Rydberg blockade on a 15-site patch of the triangular lattice, at detuning Δ = 1

15 atoms sit on a triangular grid of spacing 1 (dots are empty):
 1   2   3   4   5
   .   6   7   .
 .   .   8   .   .
   .   9  10   .
11  12  13  14  15
A radius of 1.3 blockades 22 pairs: 1–2, 2–3, 2–6, 3–4, 3–6, 3–7, 4–5, 4–7, 6–7, 6–8, 7–8, 8–9, 8–10, 9–10, 9–12, 9–13, 10–13, 10–14, 11–12, 12–13, 13–14, 14–15. No such pair may be doubly excited. In units of half the Rabi frequency, H = −Σ σˣᵢ − Δk on the allowed configurations, where k counts excited atoms and Δ = 1. Bound the lowest energy E₀.

Bounds, including those on Hψ/ψ, ⟨k⟩ and the cliques' levels, are rounded outwards (lower ones down, upper ones up). Widths come from the printed bounds.

Keeping the blockade only inside the cliques {1}, {2,3}, {4,5}, {6,7,8}, {9,10,13}, {11,12}, {14,15} enlarges the space, which can only lower the energy. Each clique is then a superatom whose drive grows as √size, with lowest level −(1 + √(1 + 4×3))/2 > −2.303, −(1 + √(1 + 4×2))/2 = −2 and −(1 + √(1 + 4×1))/2 > −1.619, so E₀ ≥ −2×2.303 − 4×2 − 1.619 = −14.225.

Off-diagonal elements are ≤ 0, so E₀ ≥ min Hψ/ψ for any ψ > 0 (Barta). The N(k) configurations with k excitations leave at most F(k) atoms free to be excited. Take ψ = 0.9ᵏ. Then Hψ/ψ (last column) is lowest for an excited set that leaves the most free:
k | N | such a set | its free atoms | F | −k/0.9 − k − 0.9F ≥
0 | 1 | {} | {1…15} | 15 | −13.5
1 | 15 | {1} | {3…15} | 13 | −13.82
2 | 83 | {1,5} | {3,6…15} | 11 | −14.13
3 | 215 | {1,5,11} | {3,6…10,13,14,15} | 9 | −14.44
4 | 276 | {1,5,11,15} | {3,6…10,13} | 7 | −14.75
5 | 166 | {1,3,5,11,15} | {8,9,10,13} | 4 | −14.16
6 | 37 | {1,3,5,8,11,13} | {15} | 1 | −13.57
7 | 1 | {1,3,5,8,11,13,15} | {} | 0 | −14.78
So this ψ gives E₀ ≥ −14.78. From above, ψ = 0.95ᵏ weights the rows by N×0.9025ᵏ ≈ 1, 13.5, 67.6, 158, 183, 99.4, 20.0, 0.488. The unrounded weights give ⟨k⟩ ≥ 3.637, so E₀ ≤ −(1 + 2/0.95)⟨k⟩ ≤ −11.29.

Now let ψ be any function of k. Barta gives E₀ ≥ −14.3 if every ratio r(k) = ψ(k+1)/ψ(k) has F(k)r(k) ≤ 14.3 − k − k/r(k−1). Rounding each down:
  r(0) = 14.3/15 → 0.953
  r(1) = (14.3 − 1 − 1/0.953)/13 → 0.942
  r(2) = (14.3 − 2 − 2/0.942)/11 → 0.925
  r(3) = (14.3 − 3 − 3/0.925)/9 → 0.895
  r(4) = (14.3 − 4 − 4/0.895)/7 → 0.832
  r(5) = (14.3 − 5 − 5/0.832)/4 → 0.822
  r(6) = (14.3 − 6 − 6/0.822)/1 → 1
and finally 14.3 − 7 − 7/1 ≈ 0.30 ≥ 0. This is a tridiagonal eigenproblem with squared off-diagonals (k+1)F(k) = 15, 26, 33, 36, 35, 24, 7. Rayleigh's upper bound replaces F(k) by its mean (k+1)N(k+1)/N(k), giving 15, 2²×83/15 ≈ 22.1, 3²×215/83 ≈ 23.3, 4²×276/215 ≈ 20.5, 5²×166/276 ≈ 15.0, 6²×37/166 ≈ 8.02, 7²×1/37 ≈ 1.32.

Or each excited atom brings its own factor:
atoms | neighbours | factor | true occupation ≈
1, 5, 11, 15 | 1: {2} | 1.21 | 0.63
2, 4, 12, 14 | 2: {1,3,6} | 0.7 | 0.06
3, 13 | 3: {2,4,6,7} | 0.98 | 0.34
6, 7, 9, 10 | 6: {2,3,7,8} | 0.7 | 0.11
8 | 8: {6,7,9,10} | 0.98 | 0.31
Of the 794 configurations, none is worse than the first of these three:
  none excited, all free: −4×1.21 − 8×0.7 − 3×0.98 ≥ −13.380
  {1,4,6,9,11,14} excited, none free: −6 − 2/1.21 − 4/0.7 ≥ −13.368
  {1,3,5,8,11,13,15} excited, none free: −7 − 4/1.21 − 3/0.98 ≥ −13.368
So E₀ ≥ −13.380, against −14.78 with one factor.

Barta's and Rayleigh's bounds, each optimized separately, with parameters counted after symmetry and widths relative to the 4.8972 that driving provably gains below −7:
  ψ(k), from the two tridiagonal eigenvalues (7 parameters): [−14.2912, −11.3320], 60%
  a factor per excited atom (5 parameters): [−13.3715, −11.8241], 32%
  × a function of k (11 parameters): [−12.8132, −11.8346], 20%
  × a factor per free atom (15 parameters): [−12.1114, −11.8889], 4.5%
  × pair factors at distance 2 in the blockade graph (18 parameters): [−12.0907, −11.8913], 4.1%
  eigenvector (all 794 configurations): [−11.8973, −11.8972]

Elsewhere ψ(k) gives [−3.38, −3.13] at Δ = −4, [−10.41, −8.22] at Δ = 0, [−18.97, −15.73] at Δ = 2 and [−140.36, −140.06] at Δ = 20. For large Δ the ends approach −7Δ − 7/Δ and −7Δ − 1.32/Δ.